Slowest relaxation of a stirred mixture of 4 species

N particles react by
A + B ⇌ 2B, k = 3 forward, 3 back
A + C ⇌ B + D, k = 2 forward, 1 back
A + D ⇌ B + C, k = 1 forward, 2 back
2C ⇌ C + D, k = 2 forward, 1 back
at rates k·nn′/N, or k·n(n − 1)/N for like reactants. Bound the master equation's least nonzero decay rate Δ, over all compositions, as N → ∞.

All bounds are rounded outwards (lower ones down, upper ones up). The percentage width comes from the printed bounds.

Write dp/dt = −Hp/N. Detailed balance holds at A:B:C:D = 3:3:1:2, so H is similar to a sum of positive terms hᵢⱼ, one for each pair of particles. It conserves n(C) + n(D). Two particles: H = [[3,−6], [−3,6]] on AB,BB; H = [[2,−1], [−2,1]] on AC,BD; H = [[1,−2], [−1,2]] on AD,BC; H = [[4,−1], [−4,1]] on CC,CD; and H = 0 on any other pair. So a pair term has norm 9.

Upper bounds. The fractions obey a′ = −3ab − 2ac − ad + 3b² + 2bc + bd, b′ = 3ab + 2ac + ad − 3b² − 2bc − bd, c′ = −2ac + ad − 2bc + bd − 2c² + cd, d′ = 2ac − ad + 2bc − bd + 2c² − cd. Near an equilibrium, linear observables are eigenfunctions up to an error of order 1/√N, so each nonzero eigenvalue x of the linearized dynamics is at least Δ. Among the species present, its matrix is minus the Jacobian. For absent species it is instead minus the rate matrix of one such particle in that background, which counts as lost when a reaction leaves two of them. A search for equilibria with low x gave these examples. By composition A:B:C:D,
1:0:0:0 has [[0,0,0,0], [0,3,0,0], [0,0,2,0], [0,0,0,1]], x(x − 1)(x − 2)(x − 3) = 0, so Δ ≤ 1.
0:0:0:1 has [[1,0,0,0], [0,1,0,0], [0,0,1,0], [0,0,0,0]], x(x − 1)³ = 0, so Δ ≤ 1.
0:0:1:2 has [[4,−4,0,0], [−4,4,0,0], [0,0,2,−1], [0,0,−2,1]]/3, x²(x − 1)(3x − 8) = 0, so Δ ≤ 1.
1:1:2:4 has [[11,−11,0,0], [−11,11,0,0], [0,0,8,−4], [0,0,−8,4]]/8, x²(2x − 3)(4x − 11) = 0, so Δ ≤ 3/2.
3:3:1:2 has [[13,−13,0,0], [−13,13,0,0], [0,0,14,−7], [0,0,−14,7]]/9, x²(3x − 7)(9x − 26) = 0, so Δ ≤ 7/3.
3:3:2:4 has [[17,−17,0,0], [−17,17,0,0], [0,0,16,−8], [0,0,−16,8]]/12, x²(x − 2)(6x − 17) = 0, so Δ ≤ 2.

Lower bounds. H² sums products of pair terms that coincide (≥ 0), share one particle (T) or are disjoint (R ≥ 0). If T + tR ≥ κH for n particles and some fixed t, averaging over the n-subsets of N particles gives T + tR(n − 3)/(N − 3) ≥ κH(N − 2)/(n − 2). For large N the left side is at most H², so Δ ≥ κ/(n − 2). For n = 3, κ is the least generalized eigenvalue away from the zero mode. On the classes of connected states on which H acts:
AAB,ABB,BBB: H = [[6,−6,0], [−6,12,−18], [0,−6,18]], T = [[18,−54,108], [−54,180,−378], [36,−126,270]], κ² − 18κ + 9 = 0, κ = 9 − 6√2
AAC,AAD,ABC,ABD,BBC,BBD: H = [[4,0,0,−1,0,0], [0,2,−2,0,0,0], [0,−2,7,0,−6,−2], [−4,0,0,5,−4,−6], [0,0,−3,−1,10,0], [0,0,−2,−3,0,8]], T = [[8,0,0,−6,4,6], [0,2,−12,0,12,4], [0,−12,36,12,−48,−24], [−24,0,24,18,−48,−24], [4,6,−24,−12,56,12], [12,4,−24,−12,24,26]], (κ − 3)²(κ³ − 5κ² − 22κ + 8) = 0, κ = −3.056
ACC,ACD,ADD,BCC,BCD,BDD: H = [[8,−1,0,0,−1,0], [−4,4,0,−4,0,−2], [0,0,2,0,−2,0], [0,−1,0,8,−1,0], [−4,0,−2,−4,4,0], [0,−2,0,0,0,2]], T = [[40,−7,2,8,−9,2], [−28,14,0,−36,8,−6], [8,0,2,8,−6,0], [8,−9,2,40,−7,2], [−36,8,−6,−28,14,0], [8,−6,0,8,0,2]], (κ² − 7κ + 2)(κ³ − 3κ² − 11κ + 25) = 0, κ = −3.113
CCC,CCD,CDD: H = [[12,−2,0], [−12,6,−2], [0,−4,2]], T = [[108,−26,4], [−156,38,−6], [48,−12,2]], κ² − 10κ + 1 = 0, κ = 5 − 2√6
That proves nothing.
For n = 4, t = 1, κ is the least generalized eigenvalue away from the zero mode. On the classes of connected states on which H acts:
AAAB,AABB,ABBB,BBBB: H = [[9,−6,0,0], [−9,18,−18,0], [0,−12,27,−36], [0,0,−9,36]], T + R = [[54,−108,108,0], [−162,432,−648,648], [108,−432,1026,−1944], [0,108,−486,1296]], (κ − 18)(κ² − 45κ + 54) = 0, κ = (45 − 3√201)/2
the 8 states connected to AAAC: (κ − 6)(134κ⁶ − 8259κ⁵ + 172822κ⁴ − 1421451κ³ + 3716762κ² + 2528448κ − 6791328) = 0, κ = −1.309
the 9 states connected to AACC: κ = −1.444
the 8 states connected to ACCC: (3κ³ − 80κ² + 452κ − 256)(4κ⁴ − 91κ³ + 501κ² − 28κ − 3044) = 0, κ = −2.058
CCCC,CCCD,CCDD,CDDD: H = [[24,−3,0,0], [−24,15,−4,0], [0,−12,8,−3], [0,0,−4,3]], T + R = [[528,−102,12,0], [−816,270,−72,12], [288,−216,84,−18], [0,48,−24,6]], (κ − 10)(κ² − 25κ + 6) = 0, κ = (25 − √601)/2
That proves nothing.

Lower bounds on Δ as n grows. Knabe's version uses only the n-particle gap ε and the pair term's norm, and the other columns are κ/(n − 2):
n | largest matrix | gap ε of H ≥ | Knabe (ε − 9)/(n − 2) | t = 0 | t = 1 | t = 100 | seconds
3 | 6 | 0.7639 | none | fails (≈ −3.1) | fails (≈ −3.1) | fails (≈ −3.1) | 0.02
4 | 9 | 1.627 | none | fails (≈ −1.5) | fails (≈ −1.0) | 0.102 | 0.03
5 | 12 | 2.535 | none | fails (≈ −0.87) | fails (≈ −0.34) | 0.288 | 0.04
7 | 20 | 4.417 | none | fails (≈ −0.31) | 0.181 | 0.455 | 0.07
10 | 36 | 6.928 | none | 0.0403 | 0.241 | 0.655 | 0.1
15 | 72 | 9.404 | 0.0310 | 0.101 | 0.338 | 0.854 | 0.3
25 | 182 | 17 | 8/23 | 0.101 | 0.522 | 0.976 | 2

So 0.976 ≤ Δ ≤ 1, a width of 2.4% of the upper bound. A worst state (uncertified) at n = 25, t = 100 has mean composition ≈0:≈0:19:81%, against 0:0:33:67% for the nearest tied best equilibrium above.